Which solvable potential comes closest to the cosh potential?

In the continuum in three dimensions, H = −∇² + V(r) (ħ = 1, mass ½), with V(r) = 50 cosh(r). With n radial nodes, bound the levels (n = 0, ℓ = 1), (n = 0, ℓ = 2), (n = 1, ℓ = 1) and (n = 2, ℓ = 0) by pointwise comparison with solvable potentials. Errors, in brackets, are relative to the kinetic energy.

Bounds are rounded outwards (lower ones down, upper ones up). Errors and the gap come from the printed numbers.

Let U be V plus the centrifugal term. If U − W ≥ c everywhere, min–max puts each level above c plus W's level, and U − W ≤ c puts it below. Each c is proved in interval arithmetic, for rounded parameters. Only some of the forms tried are listed. On each side the last is the best, leaving aside any that barely improves on a simpler one. Errors are measured from the middle of the node count's interval.

For n = 0, ℓ = 1, U = 50 cosh(r) + 2/r², and a validated node count gives 75.707 < E < 75.708, with a kinetic energy near 13.2.
- The oscillator form, W = s(s − 1)/r² + b²r², has the level b(4n + 2s + 1). With s = 2 and b = 5.2: W = 2/r² + 27.04r² and U − W ≥ 49.508, tightest at r ≈ 0.69. Adding 5.2·5 ≈ 26.000 gives E ≥ 75.50 (1.6%).
- From below, the search found no gain from moving s away from 2 in the oscillator form.
- The trigonometric Rosen–Morse form, W = s(s − 1)α²/sin²(αr) − bα cot(αr), has the level −b²/(2n + 2s)² + α²(n + s)² inside a wall at π/α. With α = 1.9, s = 2.58 and b = 10.4: W = 14.715804/sin²(1.9r) − 19.76 cot(1.9r) and U − W ≤ 56.377, tightest at r ≈ 0.43 and 0.89. Adding 4.902² − (10.4/5.16)² ≈ 19.967 gives E ≤ 76.35 (4.9%).
The gap is 6.4%. This is how far the two best curves lie from U:
r | 0.27 | 0.44 | 0.64 | 0.88 | 1.1
probability inside r | 2% | 15% | 49% | 85% | 98%
oscillator, below | 0.35 | 0.18 | 0.01 | 0.19 | 1.20
trigonometric Rosen–Morse, above | 3.12 | 0.004 | 0.31 | 0.03 | 2.11

For n = 0, ℓ = 2, U = 50 cosh(r) + 6/r², and a validated node count gives 86.262 < E < 86.263, with a kinetic energy near 18.7.
- Oscillator, with s = 3 and b = 5.28: W = 6/r² + 27.8784r² and U − W ≥ 49.027, tightest at r ≈ 0.82. Adding 5.28·7 ≈ 36.960 gives E ≥ 85.98 (1.5%).
- Trigonometric Rosen–Morse, with α = 1.6, s = 3.76 and b = 17.3: W = 26.566656/sin²(1.6r) − 27.68 cot(1.6r) and U − W ≤ 55.757, tightest at r ≈ 0.56 and 1.0. Adding 6.016² − (17.3/7.52)² ≈ 30.900 gives E ≤ 86.66 (2.1%).

For n = 1, ℓ = 1, U = 50 cosh(r) + 2/r², and a validated node count gives 97.355 < E < 97.356, with a kinetic energy near 24.8.
- Oscillator, with s = 2 and b = 5.35: W = 2/r² + 28.6225r² and U − W ≥ 48.468, tightest at r ≈ 0.91. Adding 5.35·9 ≈ 48.150 gives E ≥ 96.61 (3.0%).
- Trigonometric Rosen–Morse, with α = 1.7, s = 2.72 and b = 14.4: W = 13.520576/sin²(1.7r) − 24.48 cot(1.7r) and U − W ≤ 62.77, tightest at r ≈ 0.38 and 1.1. Adding 6.324² − (14.4/7.44)² ≈ 36.25 gives E ≤ 99.1 (7.0%).

For n = 2, ℓ = 0, U = 50 cosh(r), and a validated node count gives 108.58 < E < 108.59, with a kinetic energy near 31.0.
- Oscillator, with s = 1 and b = 5.42: W = 29.3764r² and U − W ≥ 47.77, tightest at r ≈ 1.0. Adding 5.42·11 ≈ 59.62 gives E ≥ 107.3 (4.1%).
- Trigonometric Rosen–Morse, with α = 1.8, s = 1.76 and b = 11.3: W = 4.333824/sin²(1.8r) − 20.34 cot(1.8r) and U − W ≤ 70.86, tightest at r ≈ 0.24 and 1.2. Adding 6.768² − (11.3/7.52)² ≈ 43.55 gives E ≤ 114.5 (19%).

By these comparisons, the step from (n = 0, ℓ = 2) up to (n = 1, ℓ = 1) is between 9.9 and 13.2, which proves their order.